Bounds on ground-state correlations in the pair-hopping model on the Lieb lattice at n = 2/3

Spin-½ electrons move on an infinite two-dimensional lattice with sites A, B and C in each cell. Each cell's bonds, with the far end's cell offset in brackets, are A–B, A–C, B–A(1,0), C–A(0,1). Coordination numbers are 4 for A, and 2 for B and C.

  H = Σ_bonds [−t T_ij − W P_ij],

with T_ij = Σ_σ (c†_iσ c_jσ + h.c.), n_i = n_i↑ + n_i↓ and P_ij = c†_i↑ c†_i↓ c_j↓ c_j↑ + h.c. Here t = 1 and W = −1. There are n = 2/3 electrons per site, or 2 per cell, and e is the ground-state energy per site. What can be proved about ⟨S(A00)·S(B00)⟩ and ⟨n(B00)⟩, with S_i the spin at i, and about other local means, in any ground state averaged over the translations and point symmetries of H? Sites are named by position, so B10 is site B of cell (1,0).

Bounds and proved ranges are rounded outwards (lower ends down, upper ends up), and a tiny safety margin can shift even round values. Percentages and ratios come from the printed numbers.

Averaging also over spin rotations changes none of the means bounded here. The state's expectation values (moments) have the given density, and obey four more kinds of constraint. Minimizing and maximizing a mean over all symmetric moments that do so is a semidefinite program, whose dual certifies the range.

Positivity: ⟨O†O⟩ ≥ 0 for every O on one bond, and for all linear combinations of the following. Operators are taken from windows: those of radius 0 to 3, counted in bonds, around the site B00 hold 1, 3, 9 and 15 sites. The largest supplies c_i; b_i. That of radius 2 supplies S_i; {n_i, n_i²}; c_i c_i; c†_i c_j; c_i c_j; ñ_i c_j; S_i c_j; c†_i c_j c_j; S_i S_j. Here a pair i, j is a bond; ñ_i = n_i − 1; b_iσ = (2n_i,−σ − 1)c_iσ. Adjoints and all spin components are included. These involve 674 moments and give e ≥ −1.2304.

Energy: a ground state lies below every trial state. Uncorrelated sites, filled at random, have energy 0. A Hartree–Fock state with no appreciable local spins and about equal densities on equivalent sites gives e ≤ −1.1244. Separate strips holding 15/16 of the bonds, in matrix-product states of bond dimension 120, give e ≤ −1.1314. So the moments' energy is held below −1.1314.

Stationarity: ⟨[H, O]⟩ = 0 for every number-conserving O. A search among O of low degree gave eight independent equations with no new moments, raising the bound to −1.2302. An example follows. We write X_ij = Σ_σ (c†_iσ c_jσ + h.c.) n_i,−σ and R_kij = c†_k↑ c†_k↓ (c_i↓ c_j↑ + c_j↓ c_i↑) + h.c.
O = Σ_σ c†_iσ c_jσ − h.c., with i = B10, j = A10, gives after merging equivalent terms
  −2⟨n(A10)⟩ + 2⟨n(B10)⟩ + ⟨X(A10,B10)⟩ − ⟨X(B10,A10)⟩ + 2⟨T(B10,C10)⟩ − ⟨T(A10,A20)⟩ + ⟨T(B00,B10)⟩ − 2⟨R(B10,A10,C10)⟩ + ⟨R(A10,B10,A20)⟩ − ⟨R(B00,A10,B10)⟩ = 0.
Without stationarity, the moments found at the lowest and highest ⟨S(A00)·S(B00)⟩ make it 0.19 and −0.10.

Stability: the state is a ground state of H − μN for some chemical potential μ, so ⟨O†[H − μN, O]⟩ ≥ 0. This is imposed for linear combinations of one-site operators from the window of radius 2. Since μ is unknown, they have to conserve N. For Hermitian O it is the sum rule ⟨[O, [H, O]]⟩ ≥ 0, and with d_i = n_i↑ n_i↓:
  O = n(A00) gives 4⟨T(A00,B00)⟩ − 16⟨P(A00,B00)⟩ ≥ 0;
  O = d(A00) gives −4⟨P(A00,B00)⟩ + 4⟨X(A00,B00)⟩ ≥ 0;
  O = Sᶻ(A00) gives ⟨T(A00,B00)⟩ ≥ 0.

The table has the proved ranges as constraints are added, and then as some are weakened again.
constraints | ⟨S(A00)·S(B00)⟩ | ⟨n(B00)⟩ | seconds
single bonds and energy | −0.439 to 0.038 | 0.097 to 0.897 | <0.1
positivity and energy | −0.158 to −0.017 | 0.265 to 0.715 | 3
+ stationarity | −0.147 to −0.021 | 0.351 to 0.640 | 3
+ stability | −0.147 to −0.021 | 0.351 to 0.640 | 3
all four, with the mean-field ceiling −1.1244 | −0.149 to −0.018 | 0.346 to 0.646 | 3
no energy ceiling | −0.239 to 0.167 | 0.278 to 1.001 | 3
no energy ceiling and no stability | −0.239 to 0.167 | 0.276 to 1.001 | 2
For ⟨S(A00)·S(B00)⟩, stationarity narrows the range by 11%. With no ceiling it is 3.2 times as wide. For ⟨n(B00)⟩, stationarity narrows the range by 36%. With no ceiling it is 2.5 times as wide.

With all constraints, the proved ranges are these, beside uncertified values.
mean | bonds apart | proved range | best trial state | mean field
⟨n(B00)⟩ | 0 | 0.351 to 0.640 | 0.429 | 0.500
⟨n(A00)⟩ | 0 | 0.721 to 1.298 | 1.142 | 1.000
⟨d(A00)⟩ | 0 | 0.112 to 0.454 | 0.324 | 0.250
⟨d(B00)⟩ | 0 | 0.002 to 0.178 | 0.035 | 0.063
⟨T(A00,B00)⟩ | 1 | 0.551 to 0.965 | 0.848 | 0.958
⟨T(B00,C00)⟩ | 2 | −0.172 to 0.543 | 0.278 | 0.363
⟨T(B00,B10)⟩ | 2 | −0.344 to 0.856 | 0.266 | 0.273
⟨T(A00,A10)⟩ | 2 | −0.374 to 0.438 | −0.152 | 0.00001
⟨S(A00)·S(B00)⟩ | 1 | −0.147 to −0.021 | −0.080 | −0.086
⟨S(B00)·S(B10)⟩ | 2 | −0.234 to 0.207 | −0.013 | −0.007
⟨S(A00)·S(A10)⟩ | 2 | −0.184 to 0.176 | −0.006 | 0.000
⟨S(B00)·S(C00)⟩ | 2 | −0.204 to 0.157 | −0.015 | −0.012
⟨n(A00) n(B00)⟩ | 1 | 0.174 to 0.522 | 0.375 | 0.385
⟨n(B00) n(C00)⟩ | 2 | 0.000 to 0.722 | 0.172 | 0.234
⟨n(B00) n(B10)⟩ | 2 | 0.000 to 0.773 | 0.173 | 0.241
⟨P(A00,B00)⟩ | 1 | −0.298 to 0.114 | −0.001 | 0.115

The sign of the spin correlation is antiferromagnetic for ⟨S(A00)·S(B00)⟩, and left open for ⟨S(B00)·S(B10)⟩, ⟨S(A00)·S(A10)⟩ and ⟨S(B00)·S(C00)⟩. The ranges prove, for instance, ⟨n(A00)⟩ > ⟨n(B00)⟩. They exclude the mean-field value of ⟨P(A00,B00)⟩. The energy itself is known to 8.7% of the 1.1314 gained over the uncorrelated sites: −1.2302 ≤ e ≤ −1.1314.